Freezing one spin at a time: a lower bound for a C₁₀H₁₀ dication with one pentagon in the Hubbard model

The neutral parent is C₁₀H₁₀, with the SMILES C=CC(C=C)=C1C=CC=C1. Its 10 carbons, numbered in that order, have one π orbital each, and the 10 bonds are 1–2–3–4–5, 6–7–8–9–10, 3–6 and 6–10. The Hamiltonian is H = −t Σ hᵢⱼ + U Σ nᵢ↑nᵢ↓, where hᵢⱼ = Σσ (c†ᵢσ cⱼσ + h.c.) hops along a bond. Here t = 1 and U = 6, so energies are in units of t.

We bound E₀, the lowest energy of this finite lattice model with eight π electrons, from below using only 10×10 matrices.

Bounds are rounded outwards (lower ones down, upper ones up), unless marked “about”. Gaps and percentages come from the printed numbers.

The Hückel levels are −2.251, −1.686, −1, −0.724, −0.618, 0.121, 1, 1.396, 1.618 and 2.145, so eight free electrons close a shell below a gap of 0.106. Minimizing the one-body part and the interaction separately gives about −11.32. From above, the best determinant found, which breaks spin symmetry with |n↑ − n↓| up to 0.93, gives −4.966 and a Lanczos vector of spin 1 over 44,100 determinants gives E₀ ≤ −6.535, a correlation energy of 1.569.

Every multiplet has a state with four electrons of each spin. Write H = H↑ + H↓, where H↑ has the up spins' one-body terms and half of the interaction. The down electrons don't move in H↑ (a Falicov–Kimball model), so its minimum is found by freezing them on four atoms, raising those by 3, and filling the lowest four levels. H↓ has the same minimum. There are 210 patterns, in 78 symmetry classes, and all were bounded in interval arithmetic in <0.01 s. These are the lowest eight and the highest two. A bond is cut if just one of its ends holds a frozen electron.

frozen on | equivalent patterns | bonds cut | moving electrons there | energy ≥
{1, 2, 4, 5} | 1 | 2 | 0.15 | −4.0133
{1, 2, 3, 5} | 2 | 3 | 0.18 | −3.9702
{1, 5, 7, 8} | 2 | 4 | 0.21 | −3.8823
{1, 5, 7, 10} | 1 | 6 | 0.26 | −3.8535
{1, 2, 5, 7} | 4 | 4 | 0.20 | −3.8166
{1, 5, 8, 9} | 1 | 4 | 0.21 | −3.8059
{1, 7, 8, 10} | 4 | 5 | 0.28 | −3.7940
{1, 5, 7, 9} | 2 | 6 | 0.27 | −3.7811
{2, 4, 6, 8} | 2 | 9 | 0.43 | −3.0138
{3, 6, 7, 10} | 1 | 4 | 0.30 | −2.9584

With {1, 2, 4, 5} frozen, the filled levels are −2.146, −1.158, −0.618 and −0.092, and the next is 1.618. No pattern cuts fewer than its two bonds. Before rounding, the filled levels add up to the table's first energy, so E₀ ≥ 2×(−4.0133) = −8.0266. That closes 69% of the distance from −11.32 to the upper bound and leaves 95% of the correlation energy.

Nothing yet makes the frozen and the moving electrons share one density, as the two spins do at Sᶻ = 0 in any multiplet. Adding Σ wᵢ(nᵢ↑ − nᵢ↓) to H↑ and subtracting it from H↓ leaves H unchanged, and keeps the halves mirror images. A moving electron now pays wᵢ and a frozen one −wᵢ. The table gives mean densities per spin and atom for the pattern above, each rounded on its own, and tuned values of w, with w₁ = 0.

equivalent atoms | frozen | moving | trial state | w
1, 5 | 1 | 0.01 | 0.44 | 0
2, 4 | 1 | 0.07 | 0.42 | 0.12
3 | 0 | 0.79 | 0.35 | 0.14
6 | 0 | 0.57 | 0.38 | 0.14
7, 10 | 0 | 0.64 | 0.39 | 0.12
8, 9 | 0 | 0.61 | 0.39 | 0.14

lowest patterns now | bonds cut | filled levels' sum ≥ | Σw over the pattern | energy ≥
{6, 7, 8, 9} | 3 | −3.1855 | 0.54 | −3.7255
{1, 2, 4, 5} | 2 | −3.4836 | 0.24 | −3.7236
{2, 7, 8, 9} | 4 | −3.2035 | 0.52 | −3.7235
{1, 2, 3, 5} | 3 | −3.4604 | 0.26 | −3.7204
{6, 7, 8, 10} | 3 | −3.1991 | 0.52 | −3.7191
{1, 7, 8, 10} | 5 | −3.3373 | 0.38 | −3.7173

So E₀ ≥ 2×(−3.7255) = −7.4510, and the gap shrinks by 39%, to 58% of the correlation energy. For other U and electron numbers N the same steps give:

U | N | a lowest pattern at w = 0 | bonds cut | E₀ ≥ | with tuned w | E₀ ≤ (determinant)
−4 | 8 | {2, 4, 6, 8} | 9 | −22.093 | −21.786 | −20.212
0.5 | 8 | {1, 7, 8, 10} | 5 | −10.757 | −10.605 | −10.487
2 | 8 | {1, 5, 7, 10} | 6 | −9.454 | −9.209 | −8.317
4 | 8 | {1, 2, 4, 5} | 2 | −8.446 | −8.062 | −6.091
8 | 8 | {1, 2, 4, 5} | 2 | −7.784 | −7.134 | −4.519
16 | 8 | {1, 2, 4, 5} | 2 | −7.385 | −6.645 | −3.940
6 | 6 | {1, 2, 7} | 3 | −8.513 | −8.141 | −6.371
6 | 10 | {1, 3, 5, 7, 9} | 9 | −4.939 | −4.893 | −2.943